A spin-1 Coulomb problem with Rashba coupling, in a Zeeman field

In effective atomic units, H = ½p² + 3(S_xp_y − S_yp_x) − 2S_z − 1/r, with spin-1 matrices S. Enclose E, the lowest level with J_z = L_z + S_z = 1, in the 2D continuum.

Bounds, including intermediate ones, are rounded outwards (lower ones down, upper ones up), and each ε up to which W ≥ 0 is proved is rounded down. Gaps and percentages come from the printed numbers.

Without the attraction, H₀ has the lowest band ½p² − √((3p_y)² + (3p_x)² + 2²). At its minimum the spin makes an angle with the field whose cosine is 2/9, and the energy is E₀ = −3²/2 − 2²/18 = −85/18.

Absorbing the coupling into a matrix gauge field costs at most (9 + 9)/2, so the diamagnetic inequality gives E ≥ −2 − 9 − 2 = −13. Giving 0.2p² to the attraction puts its lowest level in this sector, n = 1/2, at −2/0.4. Then the band of H₀ − 0.2p² starts at −3²/1.2 − 0.6·2²/18 = −229/30. Together, E ≥ −12.634. From above, the trial function e^(−λr) with n, m, spin = 1/2, 0, +1 has ⟨H⟩ = 0.5λ² − 2λ − 2, and λ = 2 gives E ≤ −4.

To prove E ≥ ε, show that H − ε has no negative eigenvalue. For a share t of the kinetic energy, write H − ε = [t(p² + λ²)/2 − 1/r] + W. The bracket is diagonal in the Sturmians, which are Coulomb functions with the common exponent λ and ⟨1/r⟩ = 1. Its entries are tλn − 1, with n = radial nodes + |m| + ½, so only the first few are negative. If W ≥ 0, then W ≥ WP(PWP)⁻¹PW for any projector P (Aronszajn), and with P on a few Sturmians that leaves a finite matrix. For one function φ, with w = ⟨s, Wφ⟩ on each Sturmian s, the determinant changes sign, so that one negative eigenvalue is lifted, if ⟨φ, Wφ⟩ + Σw²/(tλn − 1) < 0. Sturmians left out of a table have w = 0.

Take t = 0.3, λ = 4 and ε = −9.1. Then the band of H₀ − 0.15p² starts at −3²/1.4 − 0.7·2²/18 ≥ −6.58413. That is at least ε + tλ²/2 = −6.7, so W ≥ 0. For the single Sturmian φ with n, m, spin = 1/2, 0, +1,
  Wφ = [1.4/r + 1.1 + 3(S_xp_y − S_yp_x) − 2S_z]φ.
The table has each operator's element between s and φ at λ = 1. By scaling, w is their sum with the weights 1.1/4 = 0.275, 3 and −2/4 = −0.5, plus 1.4 for s = φ.
s (n, m, spin) | overlap | S_xp_y − S_yp_x | S_z | w | tλn − 1 | w²/(tλn − 1)
1/2, 0, +1 | 1/2 | 0 | 1/2 | 1.2875 | −0.4 | −4.1441
3/2, 0, +1 | −1/2 | 0 | −1/2 | 0.11250 | 0.8 | 0.015820
3/2, 1, 0 | 0 | 1/2 | 0 | 1.5000 | 0.8 | 2.8125
The last column and ⟨φ, Wφ⟩ = 1.2875 add up to −0.028 < 0. That lifts the bracket's only negative entry, so E ≥ −9.1.

A mixture φ = Σ c·s does better, at t = 0.23, λ = 4 and ε = −8.13. Then the band of H₀ − 0.115p² starts at −3²/1.54 − 0.77·2²/18 ≥ −6.01527. That covers ε + tλ²/2 = −6.29. With ⟨X⟩ for ⟨s, Xφ⟩ at λ = 4,
  w = ⟨s, Wφ⟩ = 3.08·n·c + 0.13⟨1⟩ + 3⟨S_xp_y − S_yp_x⟩ − 2⟨S_z⟩.
s (n, m, spin) | c | ⟨1⟩ | ⟨S_xp_y − S_yp_x⟩ | ⟨S_z⟩ | w | tλn − 1 | w²/(tλn − 1)
1/2, 0, +1 | 15 | 2.0000 | −3.0000 | 2.0000 | 10.360 | −0.54 | −198.76
3/2, 0, +1 | −1 | −2.0000 | 0 | −2.0000 | −0.88000 | 0.38 | 2.0379
3/2, 1, 0 | −6 | −2.25000 | 10.4495 | 0 | 3.3360 | 0.38 | 29.287
5/2, 0, +1 | −1 | −0.37500 | 3.0000 | −0.37500 | 2.0013 | 1.3 | 3.0809
5/2, 1, 0 | 0 | 1.2990 | −0.86603 | 0 | −2.4292 | 1.3 | 4.5392
5/2, 2, −1 | 2 | 1.2500 | −7.3485 | −1.2500 | −3.9830 | 1.3 | 12.203
7/2, 0, +1 | 0 | 0.37500 | 0 | 0.37500 | −0.70125 | 2.22 | 0.222
7/2, 1, 0 | 0 | 0 | −2.22474 | 0 | −6.6742 | 2.22 | 20.065
7/2, 2, −1 | 0 | −0.55902 | 0 | 0.55902 | −1.1907 | 2.22 | 0.639
Here Σ cw = 126.3 and the last column sums to −126.7. Their total is negative, so E ≥ −8.13.

Now P takes all Sturmians with n ≤ N. The upper bound is Rayleigh–Ritz's in the same shells, with its own λ, and both are checked in interval arithmetic.
N | functions | λ | t | lower | upper | gap/binding | seconds, given λ
1/2 | 1 | 4 | 0.3 | −9.1 | −4.0 | 1.6 | 0.009
3/2 | 3 | 4 | 0.255 | −8.27 | −6.5 | 0.56 | 0.01
5/2 | 6 | 4 | 0.236 | −7.960 | −7.69 | 0.086 | 0.01
9/2 | 12 | 4 | 0.23 | −7.8767 | −7.860 | 0.0053 | 0.009
13/2 | 18 | 4 | 0.23 | −7.87134 | −7.87044 | 2.9e-4 | 0.009
19/2 | 27 | 4 | 0.23 | −7.8710367 | −7.8710253 | 3.6e-6 | 0.009
27/2 | 39 | 4 | 0.23 | −7.871032661 | −7.871032632 | 9.2e-9 | 0.01
The binding energy obeys 3.148810409 ≤ E₀ − E ≤ 3.148810439, and relative gaps use its lower end. The earlier lower bounds fall short of the best upper one by 163% (diamagnetic inequality), 151% (shared kinetic energy), 39% (one-function projection) and 8.2% (mixture).

Perturbation theory from −2 adds −2 at first order, and −4.5 (|m| = 1) at second order. Its total, −8.500, is below the best lower bound by 20% of the binding energy.

At N = 13/2 and λ = 4, a small t leaves more Sturmians with tλn < 1, and a large t makes W ≥ 0 fail sooner:
t | 1/(tλ) | W ≥ 0 is proved up to ε = | lower
0.02 | 12.5 | −4.970 | none found
0.06 | 4.17 | −5.477 | −7.8805
0.1 | 2.50 | −6.000 | −7.8743
0.23 | 1.09 | −7.856 | −7.87134
0.46 | 0.543 | −12.134 | −12.14

The best Ritz function's moments (uncertified), with the first trial's in brackets, are ⟨1/r⟩ ≈ 4.79 (4.00), ⟨r⟩ ≈ 0.388 (0.500), ⟨S_xp_y − S_yp_x⟩ ≈ −3.01 (0) and ⟨S_z⟩ ≈ 0.477 (1.00). The weights of abs(m) = 0, 1 and 2 are 0.5599, 0.3571 and 0.0830.

Other levels, bounded the same way:
sector | level | lower | upper | level − E ≥ | ≤
J_z = 0 | 1 | −8.3153 | −8.3152 | −0.4443 | −0.4441
J_z = 2 | 1 | −5.8464 | −5.8463 | 2.0246 | 2.0248
J_z = −1 | 1 | −6.8172 | −6.8170 | 1.0538 | 1.0541

The sector's lowest level of H + gS_z is concave in g, and its slope is the mean ⟨S_z⟩. So the chords between lower bounds at ±g and E ≤ −7.871032632 enclose that mean.
g | lower at g | lower at −g | mean ≥ | ≤
0.6 | −7.601749059 | −8.173173685 | 0.448 | 0.504
0.06 | −7.842579368 | −7.899814586 | 0.4742 | 0.4797
0.006 | −7.868172496 | −7.873896112 | 0.47668 | 0.47725